Uncertainty principles compared for a quartic potential in three dimensions

A particle in three dimensions has H = −∇² + V with V = r⁴/4 + r² + 2r (ħ²/2m = 1). E₀ is its lowest energy. Find which inequalities for the kinetic energy T bound E₀, and how well.

Bounds are rounded outwards (lower ones down, upper ones up). Gaps and percentages come from the rounded numbers as printed.

The ground state has no node, so work among radial states. Here ∇²ψ = ψ″ + 2ψ′/r, with weight r².

The radial field r^q has divergence (q + 2)r^(q − 1), so Cauchy–Schwarz gives 4T⟨r^(2q)⟩ ≥ (q + 2)²⟨r^(q − 1)⟩². The power means ⟨r^k⟩^(1/k) grow with k.

Hardy, q = −1. T ≥ (1/4)⟨1/r²⟩, so H ≥ U = r⁴/4 + r² + 2r + 1/(4r²), and
  r²(U − 11/5) = r⁶/4 + r⁴ + 2r³ − 11r²/5 + 1/4 = (r − 1/2)²(r⁴/4 + r³/4 + 19r²/16 + 25r/8 + 13/48) + (343/960)(r − 5/7)² ≥ 0
gives E₀ ≥ 11/5 = 2.2.

Coulomb, q = 0. With s = 1/⟨1/r⟩, T ≥ 1/s², while ⟨r⁴⟩ ≥ s⁴, ⟨r²⟩ ≥ s² and ⟨r⟩ ≥ s. So ⟨H⟩ ≥ F = s⁴/4 + s² + 2s + 1/s², and
  s²(F − 23/6) = s⁶/4 + s⁴ + 2s³ − 23s²/6 + 1 = (s − 4/5)²(s⁴/4 + 275s³/768 + 1025s²/768 + 125s/32 + 25/16) + 161s⁵/3840 + 501s⁴/6400 ≥ 0
gives E₀ ≥ 23/6 > 3.833.

Intermediate, q = 1/2. With s = ⟨r⟩, ⟨1/√r⟩² ≥ 1/s and T ≥ 25/(16s²), while ⟨r⁴⟩ ≥ s⁴, ⟨r²⟩ ≥ s² and ⟨r⟩ = s. So ⟨H⟩ ≥ F = s⁴/4 + s² + 2s + 25/(16s²), and
  s²(F − 75/16) = s⁶/4 + s⁴ + 2s³ − 75s²/16 + 25/16 = s(s − 9/10)²(s³/4 + 9s²/20 + 643s/400 + 4529/1000) + (17301/8000)(s − 17/20)² + 3189s/400000 + 11/3200000 ≥ 0
gives E₀ ≥ 75/16 > 4.687.

Heisenberg, q = 1. With s = √⟨r²⟩, T ≥ 9/(4s²). But ⟨r⟩ ≤ s points the wrong way for 2r, so the minimum of s⁴/4 + s² + 2s + 9/(4s²), about 5.493, is not shown to be a bound.

Upper bound. The mean energy of any trial state is at least E₀. The state ψ = e^(−a²r²/2) has ⟨rⁿ⁺²⟩/⟨rⁿ⟩ = (n + 3)/(2a²) and ⟨r⟩ = 2/(√π·a), and kinetic energy 3a²/2. So ⟨H⟩ = 3a²/2 + 15/(16a⁴) + 3/(2a²) + 4/(√π·a), which has a minimum near a = 1.28, and a = 5/4 gives E₀ ≤ 75/32 + 48/125 + 24/25 + 16/(5√π) < 5.494.

So 4.687 ≤ E₀ ≤ 5.494, a gap of 15% of the zero-point energy. Numerically (uncertified) E₀ ≈ 5.4844. On the same scale the lower bounds 2.200, 3.833 and 4.687 miss it by 60%, 30% and 15%, and the upper by 0.18%.